Cutting m-terphenyl into fragments: lower bounds in the Hubbard model

The molecule is C₁₈H₁₄, with the SMILES c1ccc(-c2cccc(-c3ccccc3)c2)cc1. Its 18 carbons, numbered in that order, have one π orbital each, and the 20 bonds are 1–2–…–15, 17–18, 1–18, 4–17, 5–16, 9–16 and 10–15. The Hamiltonian is H = −t Σ hᵢⱼ + U Σ nᵢ↑nᵢ↓, where hᵢⱼ = Σσ (c†ᵢσ cⱼσ + h.c.) hops along a bond. Here t = 1 and U = 12, so energies are in units of t.

We bound E₀, the lowest energy of this finite lattice model with 18 π electrons, using interacting pieces of at most six atoms.

Bounds are rounded outwards (lower ones down, upper ones up). Gaps and percentages come from the printed numbers.

From above, the best determinant found, which breaks spin symmetry with |n↑ − n↓| up to 0.97, gives −3.303 and a matrix-product state of bond dimension 200 gives E₀ ≤ −4.429, with a hopping energy of −8.67. For a lower bound, put xᵢ = nᵢ − 1 and qᵢ = xᵢ²/2. Since Σxᵢ = 0, the on-site terms equal 12Σqᵢ. If H is cut into pieces, E₀ is at least the sum of their lowest eigenvalues, each taken over all electron numbers N and spins S (Anderson's bound).

Start with the bonds. Each term is shared equally among those of the 20 pieces that contain it. Like pieces share a row.

piece | how many | N, S | energy ≥
−h₁₂ + 6(q₁ + q₂) | 10 | 2, 0 | −0.605552
−h₃₄ + 6q₃ + 4q₄ | 8 | 2, 0 | −0.701563
−h₄₅ + 4(q₄ + q₅) | 2 | 2, 0 | −0.828428

So E₀ ≥ −10×0.605552 − 8×0.701563 − 2×0.828428 = −13.324880. The pieces' ground states disagree: ⟨q₄⟩ is 0.055 in {3, 4} but 0.073 in {4, 5} (the symmetry-averaged trial state has 0.024). Moving a little of a term to the piece where it contributes the higher energy raises the sum.

The next table tunes the shares, then adds a free-electron piece that spans the whole graph (its minimum is −Σ|one-electron levels|), and then lets overlapping pieces trade terms Sᵢ·Sⱼ, xᵢxⱼ and longer hops that cancel in the sum. A linking piece is a bond that those rings miss, with its neighbours if that makes at most six.

pieces | how many | atoms in each | equal | tuned | free piece | trades | gap/hopping energy | seconds
bonds | 20 | 2 | −13.325 | −13.202 | −13.158 | −13.158 | 101% | 1.2
stars (an atom and its neighbours) | 18 | 3–4 | −7.347 | −5.445 | −5.445 | −5.369 | 11% | 4.2
connected triples | 26 | 3 | −7.923 | −6.199 | −6.199 | −6.182 | 20% | 6.3
hexagons with linking pieces | 5 | 6 | −5.554 | −4.746 | −4.746 | −4.655 | 2.6% | 16
connected sets of four | 38 | 4 | −7.570 | −5.114 | −5.114 | −4.959 | 6.1% | 15
bonds with all their neighbours | 20 | 4–6 | −6.862 | −4.927 | −4.927 | −4.813 | 4.4% | 16

For the hexagons with linking pieces, the three steps remove 72%, 0% and 8% of the equal shares' gap.

Here is a whole certificate on the hexagons with linking pieces, with the shares from the column “trades” rounded. One piece is left with no terms. Copies are images under the symmetries of H. A piece's slack is its mean in the symmetry-averaged trial state less its bound.

piece | copies | N, S | energy ≥ | slack
−(h₁₂ + h₁,₁₈ + h₂₃ + h₁₇,₁₈) − 0.69(h₃₄ + h₄,₁₇) + 12(q₁ + q₂ + q₁₈) + 11.68(q₃ + q₁₇) − 0.02q₄ − 2.28(x₃x₄ + x₄x₁₇) + 0.27x₃x₁₇ − 0.16(S₃·S₄ + S₄·S₁₇) − 0.23S₃·S₁₇ | 2 | 5, 1/2 or 7, 1/2 | −1.183 | 0.016
−0.31(h₃₄ + h₄,₁₇) − h₄₅ − 0.22h₅₆ − 0.69h₅,₁₆ + 0.32(q₃ + q₁₇) + 12.02q₄ + 11.23q₅ + 0.38q₆ + 0.56q₁₆ + 2.28(x₃x₄ + x₄x₁₇) − 0.27x₃x₁₇ + 2.98x₅x₆ − 2.11x₅x₁₆ − 0.58x₆x₁₆ + 0.16(S₃·S₄ + S₄·S₁₇) + 0.23S₃·S₁₇ + 0.22S₅·S₆ + 0.09S₅·S₁₆ + 0.14S₆·S₁₆ | 2 | 6, 0 | −0.752 | 0.082
−0.78(h₅₆ + h₈₉) − 0.31(h₅,₁₆ + h₉,₁₆) − (h₆₇ + h₇₈) + 0.77(q₅ + q₉) + 11.62(q₆ + q₈) + 12q₇ + 10.88q₁₆ − 2.98(x₅x₆ + x₈x₉) + 2.11(x₅x₁₆ + x₉x₁₆) + 0.58(x₆x₁₆ + x₈x₁₆) − 0.22(S₅·S₆ + S₈·S₉) − 0.09(S₅·S₁₆ + S₉·S₁₆) − 0.14(S₆·S₁₆ + S₈·S₁₆) | 1 | 6, 0 | −0.793 | 0.038

So E₀ ≥ −2×1.183 − 2×0.752 − 0.793 = −4.663. The slacks of all copies add up to 0.234, which is this certificate's gap, and 70% of that lies in the piece on {3, 4, 5, 6, 16, 17} and its image. The best entry in the table of all the cuts gives −4.655 ≤ E₀ ≤ −4.429.